Order of two Bloch levels at K in a hexagonal lattice with space group P6/mcc

A particle in the infinite continuum has H = −∇² + V, with

V = C₁
C₁ = [cos(3x − 2y) − cos(3x − y) − cos(2x − 3y) + cos(2x + y) + cos(x − 3y) − cos(x + 2y)] cos z

The coordinates are the phases bᵢ·r of the cell's reciprocal basis, so ∇² = ∂x² + ∂x∂y + ∂y² + 0.5∂z², with energies in units of ħ²b₁²/2m. Reciprocal vectors G = (h, j, l) have integer entries, and |G|² = h² + hj + j² + 0.5l².

At Bloch vectors ±k, with k = (1/3, 1/3, 0), sector A is even under (x, y, z) → (x, x − y, z + π), and odd under (−x, −x + y, z + π) and (−x, −x + y, −z + π). Sector B is even under (−x, −x + y, z + π), (−x + y, y, z + π) and (−y, x − y, −z). Bound their lowest levels, E_A and E_B, and Δ = E_B − E_A.

Bounds and percentage ranges are rounded outwards (lower limits down, upper ones up), and each term in a sum's upper bound is rounded up. Percentages, and bounds on Δ for this V, come from the printed numbers.

Term by term V ≥ −(1×6) = −6, and subdividing the cell proves V ≥ v = −3.87.

Sector A has symmetrized waves of kinetic energy 1/3, 5/6, 5/6, …, of which 13 are needed.

function | kinetic energy t | mean square
f₁ = sin(2x/3 − y/3) + sin(x/3 + y/3) | 1/3 | 1
f₂ = sin(7x/3 − 2y/3) cos z − sin(5x/3 + 2y/3) cos z | 29/6 | 1/2
f₃ = sin(7x/3 − 5y/3) cos z − sin(2x/3 + 5y/3) cos z | 29/6 | 1/2
f₄ = sin(8x/3 − 4y/3) cos z − sin(4x/3 + 4y/3) cos z | 35/6 | 1/2
f₅ = sin(4x/3 − 8y/3) cos z | 35/6 | 1/4
f₆ = sin(8x/3 − 7y/3) cos z − sin(x/3 + 7y/3) cos z | 41/6 | 1/2
f₇ = sin(7x/3 − 8y/3) cos z + sin(x/3 − 8y/3) cos z | 41/6 | 1/2
f₈ = sin(10x/3 − 5y/3) cos z − sin(5x/3 + 5y/3) cos z | 53/6 | 1/2
f₉ = sin(5x/3 − 10y/3) cos z | 53/6 | 1/4
f₁₀ = sin(10x/3 − 2y/3) cos z − sin(8x/3 + 2y/3) cos z | 59/6 | 1/2
f₁₁ = sin(8x/3 − 10y/3) cos z + sin(2x/3 − 10y/3) cos z | 59/6 | 1/2
f₁₂ = sin(11x/3 − 4y/3) cos z − sin(7x/3 + 4y/3) cos z | 65/6 | 1/2
f₁₃ = sin(11x/3 − 7y/3) cos z − sin(4x/3 + 7y/3) cos z | 65/6 | 1/2

C₁f₁ = (1/2) f₂ − (1/2) f₃ + (1/2) f₄ + f₅ − (1/2) f₆ − (1/2) f₇ + (1/2) f₈ + f₉ − (1/2) f₁₀ − (1/2) f₁₁ − (1/2) f₁₂ + (1/2) f₁₃
Vf₁ = 0.5 f₂ − 0.5 f₃ + 0.5 f₄ + f₅ − 0.5 f₆ − 0.5 f₇ + 0.5 f₈ + f₉ − 0.5 f₁₀ − 0.5 f₁₁ − 0.5 f₁₂ + 0.5 f₁₃

So f₁ has energy θ = 1/3, and squared couplings (after normalization) w₂ = 0.5²/2 = 0.125, w₃ = 0.5²/2 = 0.125, w₄ = 0.5²/2 = 0.125, w₅ = 1²/4 = 0.25, w₆ = 0.5²/2 = 0.125, w₇ = 0.5²/2 = 0.125, w₈ = 0.5²/2 = 0.125, w₉ = 1²/4 = 0.25, w₁₀ = 0.5²/2 = 0.125, w₁₁ = 0.5²/2 = 0.125, w₁₂ = 0.5²/2 = 0.125 and w₁₃ = 0.5²/2 = 0.125. W = V − v is nonnegative with mean 3.87 in f₁, so Cauchy–Schwarz gives W ≥ |Wf₁⟩⟨Wf₁|/⟨f₁, Wf₁⟩ (Aronszajn). This rank-one term lifts the lowest level of −∇² + v from −1061/300 to at least E, for any E between that and the next level, −911/300, at which Σ w/(t + v − E) ≤ 3.87²/(E + 1061/300) − 3.87. At E = −3.04 the left side is 0.25/(1201/300) + 0.375/(1501/300) + 0.25/(1801/300) + 0.375/(2401/300) + 0.25/(2701/300) + 0.25/(3001/300) ≤ 0.063 + 0.075 + 0.042 + 0.047 + 0.028 + 0.025 = 0.280 and the right is at least 26.284, so E_A ≥ −3.04. V averages 0 in f₅, so f₁ + u f₅ has energy (1/3 + 0.5 u + (35/24) u²)/(1 + 0.25 u²), and u = −0.18 gives E_A ≤ 0.29.

Sector B starts at t = 1/3, 4/3, 7/3, …, of which five are needed.

function | t | mean square
g₁ = cos(2x/3 − y/3) + cos(x/3 − 2y/3) + cos(x/3 + y/3) | 1/3 | 3/2
g₂ = [cos(7x/3 − 5y/3) − cos(7x/3 − 2y/3) − cos(5x/3 − 7y/3) + cos(5x/3 + 2y/3) + cos(2x/3 − 7y/3) − cos(2x/3 + 5y/3)] cos z | 29/6 | 3/2
g₃ = [cos(8x/3 − 7y/3) − cos(8x/3 − y/3) − cos(7x/3 − 8y/3) + cos(7x/3 + y/3) + cos(x/3 − 8y/3) − cos(x/3 + 7y/3)] cos z | 41/6 | 3/2
g₄ = [cos(10x/3 − 8y/3) − cos(10x/3 − 2y/3) − cos(8x/3 − 10y/3) + cos(8x/3 + 2y/3) + cos(2x/3 − 10y/3) − cos(2x/3 + 8y/3)] cos z | 59/6 | 3/2
g₅ = [cos(11x/3 − 7y/3) − cos(11x/3 − 4y/3) − cos(7x/3 − 11y/3) + cos(7x/3 + 4y/3) + cos(4x/3 − 11y/3) − cos(4x/3 + 7y/3)] cos z | 65/6 | 3/2

C₁g₁ = (1/2) g₂ + (1/2) g₃ + (1/2) g₄ + (1/2) g₅
Vg₁ = 0.5 g₂ + 0.5 g₃ + 0.5 g₄ + 0.5 g₅

Here θ = 1/3, and w₂ = 0.5² = 0.25, w₃ = 0.5² = 0.25, w₄ = 0.5² = 0.25 and w₅ = 0.5² = 0.25. Now W has mean 3.87, and E = −2.54 lies between −1061/300 and −761/300. The sum is 0.25/(1051/300) + 0.25/(1651/300) + 0.25/(2551/300) + 0.25/(2851/300) ≤ 0.072 + 0.046 + 0.030 + 0.027 = 0.175, against 3.87²/(299/300) − 3.87 ≥ 11.156, so E_B ≥ −2.54. V averages 0 in g₂, so g₁ + u g₂ has energy (1/3 + u + (29/6) u²)/(1 + u²), and u = −0.11 gives E_B ≤ 0.28.

So far −2.83 ≤ Δ ≤ 3.32, which leaves the order open. Now let P project on a sector's n functions of least kinetic energy, listed above or not. Ritz's upper bound ignores the rest. Schur's lower bound keeps the couplings to them, but lowers V to −3.87 among them. Aronszajn's lowers W = V + 3.87 ≥ 0 to WP(PWP)⁻¹PW, and also bounds the second level, which Temple's inequality needs.

sector | n | Ritz (upper) | Schur | Aronszajn | Temple | (upper − best lower)/splitting | time
A | 1 | 0.34 | −3.04 | −3.04 | no bound | 3463% | 4 ms
A | 3 | 0.34 | −2.54 | −2.54 | no bound | 2951% | 4 ms
A | 10 | 0.34 | −1.20 | −1.09 | no bound | 1465% | 6 ms
A | 25 | 0.28 | −0.19 | −0.11 | no bound | 400% | 11 ms
A | 57 | 0.120 | 0.024 | 0.030 | −2.248 | 92% | 19 ms
A | 126 | 0.0617 | 0.0575 | 0.0577 | −0.1463 | 4.1% | 57 ms
A | 206 | 0.0596 | 0.0580 | 0.0581 | −0.0373 | 1.5% | 0.1 s
B | 1 | 0.34 | −2.54 | −2.54 | no bound | 2951% | 3 ms
B | 4 | 0.34 | −1.29 | −1.10 | no bound | 1475% | 3 ms
B | 9 | 0.28 | 0.03 | 0.07 | −1.19 | 215% | 4 ms
B | 21 | 0.224 | 0.115 | 0.124 | −0.738 | 102% | 6 ms
B | 47 | 0.1591 | 0.1559 | 0.1560 | 0.0866 | 3.2% | 11 ms
B | 107 | 0.15659 | 0.15644 | 0.15644 | 0.15135 | 0.15% | 34 ms
B | 237 | 0.1564596 | 0.1564582 | 0.1564583 | 0.1563731 | 0.0013% | 0.1 s

Hence 0.0968583 ≤ Δ ≤ 0.0983596, and A is lower. The table's percentages take the splitting as 0.09760895. Among all the levels at this k (uncertified), E_A is shared by bands 1 and 2 and E_B is band 3.

First-order perturbation theory gives Δ = 0, missing the splitting. Second order gives 1/3 − 0.25/4.5 − 0.375/5.5 − 0.25/6.5 − 0.375/8.5 − 0.25/9.5 − 0.25/10.5 ≈ 0.077 for A, which is provably too high, by 17% to 20% of |Δ|. For B it gives 1/3 − 0.25/4.5 − 0.25/6.5 − 0.25/9.5 − 0.25/10.5 ≈ 0.189, which is provably too high, by 33% to 34% of |Δ|.

With λV in place of V, the two unrounded second-order sums predict Δ ≈ 0.1123 λ².

λ | predicted | certified Δ
−1 | 0.112 | [0.0968, 0.0984]
0.25 | 0.00702 | [0.00697, 0.00699]
0.5 | 0.0281 | [0.0273, 0.0275]
1 | 0.112 | [0.0968, 0.0984]
2 | 0.449 | [0.142, 0.176]
4 | 1.80 | [−0.18, 0.28]